Lowest energy at 5/2 flux quanta per cell in a square lattice with plane group p4

A spinless charge in the infinite plane has H = (−i∇ − A)² + V, with

V = 0.4 C₁ + 0.4 C₂
C₁ = cos 2x + cos 2y
C₂ = cos(2x + y) + cos(x − 2y)

Lengths are in units of a/2π and energies of (2πħ/a)²/2m, for a square of side a. Reciprocal vectors G = (h, j) have integer entries, and |G|² = h² + j². The field B = curl A is uniform, and B times the cell's area is 2π × 5/2. Bound the bottom E₀ of the spectrum.

Bounds are rounded outwards (lower ones down, upper ones up) unless marked ≈, and the factors exp(−X/2) and √(1 − exp(−X)) below are rounded up. Percentages come from the printed numbers.

The cell's area is 4π², so B ≈ 0.3978874, and without V the Landau levels are (2n + 1)B. Term by term V ≥ −(0.4×2 + 0.4×2) = −1.6, and subdividing the cell proves V ≥ v = −1.2. Hence E₀ ≥ B + v ≥ −0.803. By the diamagnetic inequality, E₀ is also at least its value with no field, which plane waves put above −0.073. To mix the two, let K = (−i∇ − A)² ≥ B and write H = 0.6K + (0.4K + V). The bracket is at least the bottom of −0.4∇² + V, which plane waves put above −0.182. So E₀ ≥ 0.6B − 0.182 ≥ 0.056, better than either.

Let P project on the lowest Landau level. It turns a wave exp(iG·r) into exp(−X/2) times a unitary, with X = |G|²/2B. These are the waves of V and V²:

wave | G² | sum of coefficients' sizes ≤ | X | exp(−X/2) ≤
C₁ | 4 | 2 | 5.0265 | 0.082
C₂ | 5 | 2 | 6.28 | 0.044
C₃ = cos x + cos y | 1 | 2 | 1.257 | 0.534
C₄ = cos(2x − y) + cos(x + 2y) | 5 | 2 | 6.28 | 0.044
C₅ = cos 2x cos 2y | 8 | 1 | 10.1 | 0.007
C₆ = cos(3x − y) + cos(x + 3y) | 10 | 2 | 12.6 | 0.002
C₇ = cos(3x − 2y) + cos(2x + 3y) | 13 | 2 | 16.3 | 0.001
C₈ = cos 4x + cos 4y | 16 | 2 | 20.1 | 0.001
C₉ = cos(4x + y) + cos(x − 4y) | 17 | 2 | 21.4 | 0.001
C₁₀ = cos(4x + 2y) + cos(2x − 4y) | 20 | 2 | 25.1 | 0.001

So ‖PVP‖ ≤ 0.8×0.082 + 0.8×0.044 = 0.1008. Each wave leaks out of the level with amplitude √(1 − exp(−X)), so the squared coupling to higher levels is at most (0.8×0.997 + 0.8×1)² ≤ 2.553. It's also at most ‖PV²P‖, and
V² = 0.32 + 0.16 C₃ + 0.16 C₄ + 0.32 C₅ + 0.16 C₆ + 0.16 C₇ + 0.08 C₈ + 0.16 C₉ + 0.08 C₁₀
makes that at most 0.32 + 0.32×0.534 + 0.32×0.044 + 0.32×0.007 + 0.32×0.002 + 0.32×0.001 + 0.16×0.001 + 0.32×0.001 + 0.16×0.001 ≤ 0.509. The two blocks of H are at least B − 0.1008 ≥ 0.2970 and 3B + v ≥ −0.0064. The 2×2 matrix with that diagonal and squared coupling 0.509 gives E₀ ≥ −0.585, which is no improvement. From above, the level's Gaussian state damps each wave by exp(−X). Centred at (1/2, 1/2)π, where C₁ ≈ −2.00 and C₂ ≈ 0, it gives E₀ ≤ 0.393.

The unitaries for (1, 0) and (0, 1) commute up to exp(±2πi × 2/5), so they reduce to 5×5 clock and shift matrices, times phases exp(iθ₁) and exp(iθ₂). Now let P keep N levels. At each θ, Ritz's method gives an upper bound. Any E < (2N + 1)B + v is a lower one if no eigenvalue falls below it on subtracting [PV²P − (PVP)²]/[(2N + 1)B + v − E] (Schur). The best state's energy is stationary in θ, so a grid of half-spacing δ misses it by at most ½Σ|V(G)|(|h| + |j|)²δ² ≈ 5.20δ², an allowance that the lower bounds include.

N | (2N + 1)B + v | E₀ ≥ | E₀ ≤ | width/(B − E₀) | allowance for θ | time
1 | −0.01 | −0.485 | 0.344 | 626% | 0.0063 | 0.4 s
2 | 0.79 | −0.088 | 0.341 | 324% | 0.0063 | 0.4 s
4 | 2.38 | 0.196 | 0.318 | 92% | 0.00070 | 3.4 s
8 | 5.56 | 0.260 | 0.274 | 11% | 0.00070 | 8.3 s
20 | 15.11 | 0.26473 | 0.26552 | 0.60% | 0.00070 | 25 s

So 0.26473 ≤ E₀ ≤ 0.26552, and the lattice lowers the energy by between 0.13236 and 0.13316. The table's percentages take B − E₀ as 0.13236. At other fields:

flux quanta | B | E₀ | B − E₀
0 | 0 | [−0.073, −0.072] | [0.072, 0.073]
2 | 0.3183 | [0.195, 0.201] | [0.117, 0.124]
5/2 | 0.3978874 | [0.26473, 0.26552] | [0.13236, 0.13316]
6 | 0.9549 | [0.642, 0.643] | [0.311, 0.313]